A quantum dot of ten unit cubes in two layers

Layer 1:
· A B ·
C D E F
G H I ·

Layer 2:
· · · ·
· J · ·
· · · ·

Layers are stacked along z, with x to the right and y up the page. Bound the lowest eigenvalue λ of the continuum −∇² in the union of A to J, with ψ = 0 on its surface. How is the kinetic energy shared between the directions?

Bounds, including the ranges in percent, are rounded outwards (lower ones down, upper ones up). Gaps and those ranges come from the printed bounds.

Enlarging the dot lowers λ, so the enclosing 4×3×2 box gives λ ≥ π²(1/16 + 1/9 + 1/4) ≥ 4.180. The ball of the same volume 10, with a radius just under 1.3366, lies lower too (Faber–Krahn), so λ ≥ π²/1.3366² ≥ 5.524. Along a wall-to-wall chord of length ℓ, the kinetic energy is at least π²/ℓ² per unit probability. Summed over the axis-parallel chords through a point, 1/ℓ² is 1/16 + 1/9 + 1/4 = 61/144 in D; 1/16 + 1/9 + 1 = 169/144 in E; 1/9 + 1/9 + 1 = 11/9 in H and I; 1/16 + 1/4 + 1 = 21/16 in C; 1/9 + 1/4 + 1 = 49/36 in A, B and G; 1/16 + 1 + 1 = 33/16 in F; and no less in J. So λ ≥ 61π²/144 ≥ 4.180.

A plane section, which costs at least its own lowest level (certified separately), can replace two of the chords. Each cube then pays for its section and for the chord normal to it.

normal | sections and their lower bounds | a cheapest cube | λ ≥
x | ADHJ 8.10; BEI 10.96; CG 12.33; F 19.73 | D: 8.10 + π²/16 | 8.71
y | CDEFJ 8.03; GHI 10.96; AB 12.33 | D: 8.03 + π²/9 | 9.12
z | ABCDEFGHI 2.57; J 19.73 | D: 2.57 + π²/4 | 5.03

The inscribed 2×3×1 box ABDEHI gives λ ≤ 49π²/36 ≤ 13.44. A better trial state mixes the normalized ground states of three boxes, each extended by zero: u₁ on ABDEHI (2×3×1, level 13.44), u₂ on CDEGHI (3×2×1, level 13.44) and u₃ on DJ (1×1×2, level 22.21). Where they overlap, (∫uᵢuⱼ, ∫∇uᵢ·∇uⱼ) is (0.656, 7.92) for u₁u₂; (0.258, 1.56) for u₁u₃ and u₂u₃. These are rounded to the safe side, and ψ = 10u₁ + 10u₂ + 3u₃ has ∫ψ² ≥ 371.16 and ∫|∇ψ|² ≤ 4659.09, so λ ≤ 12.56.

Hersch's method gives each shared face its own number p, and adds p∫ψ² over that face to the energy on one side and −p∫ψ² on the other, which changes nothing in total. Each cube then separates into intervals with these Robin coefficients at their ends (∞ at walls), and λ is at least the lowest cube's level. The table gives each interval's two coefficients and its ground state, with rounded constants and coordinates measured within the cube, and adds up the exact levels, each rounded down.

cube | x ends: ground state | y | z | level ≥
A | (∞, 0.7): sin(1.92x) | (−1.8, ∞): sinh(1.68(1−y)) | (∞, ∞): sin(πz) | 3.68 − 2.82 + 9.86 = 10.72
B | (−0.7, ∞): sin(0.921(1−x)) | (−1, ∞): (1−y) | (∞, ∞): sin(πz) | 0.84 + 9.86 = 10.70
C | (∞, −1.8): sinh(1.68x) | (0.8, ∞): sin(1.96(1−y)) | (∞, ∞): sin(πz) | −2.82 + 3.83 + 9.86 = 10.87
D | (1.8, 1.1): cos(1.51x − 0.87) | (1.2, 1.8): cos(1.53y − 0.66) | (∞, 3): sin(2.46z) | 2.26 + 2.34 + 6.03 = 10.63
E | (−1.1, 3): sinh(0.936(1−x) + 0.32) | (1, 1): cos(1.31y − 0.65) | (∞, ∞): sin(πz) | −0.88 + 1.70 + 9.86 = 10.68
F | (−3, ∞): sinh(2.98(1−x)) | (∞, ∞): sin(πy) | (∞, ∞): sin(πz) | −8.91 + 9.86 + 9.86 = 10.81
G | (∞, −0.9): sin(0.542x) | (∞, −0.8): sin(0.759y) | (∞, ∞): sin(πz) | 0.29 + 0.57 + 9.86 = 10.72
H | (0.9, 0.7): cos(1.18x − 0.65) | (∞, −1.2): sinh(0.790y) | (∞, ∞): sin(πz) | 1.40 − 0.63 + 9.86 = 10.63
I | (−0.7, ∞): sin(0.921(1−x)) | (∞, −1): y | (∞, ∞): sin(πz) | 0.84 + 9.86 = 10.70
J | (∞, ∞): sin(πx) | (∞, ∞): sin(πy) | (−3, ∞): sinh(2.98(1−z)) | 9.86 + 9.86 − 8.91 = 10.81

Hence λ ≥ 10.63, set by D and H, which beats the planes' 9.12. Subdividing tightens this. Each row below uses the optimal p on its grid for the lower bound, and Rayleigh–Ritz with piecewise triquadratic functions for the upper one. Graded parts grow as 1:3:5 from both ends.

parts per side | numbers p | functions | lower | upper | gap/upper | time
1 | 12 | 25 | 10.68 | 11.74 | 9.0% | 8 ms
2 equal | 168 | 387 | 10.84 | 11.58 | 6.4% | 20 ms
4 equal | 1632 | 4039 | 11.12 | 11.48 | 3.1% | 0.3 s
4 graded | 1632 | 4039 | 11.22 | 11.46 | 2.1% | 0.3 s
6 graded | 5832 | 14795 | 11.31 | 11.44 | 1.1% | 2.0 s

Let T be the ground state's kinetic energy along one axis. Multiplying that term by t is the same as dividing lengths along the axis by √t, and the new level is at most 11.44 + (t − 1)T.

axis | t | lower | upper | hence
x | 0.64 | 10.52 | 10.77 | T ≤ 2.56
x | 1.44 | 11.90 | 12.13 | T ≥ 1.04
y | 0.64 | 10.47 | 10.72 | T ≤ 2.70
y | 1.44 | 11.98 | 12.20 | T ≥ 1.22
z | 0.64 | 8.32 | 8.47 | T ≤ 8.67
z | 1.44 | 14.34 | 14.70 | T ≥ 6.59

With 11.31 ≤ λ ≤ 11.44, T is 9% to 23% of λ along x (the best trial state has 14.7%), 10% to 24% of λ along y (the best trial state has 16.1%) and 57% to 77% of λ along z (the best trial state has 69.2%).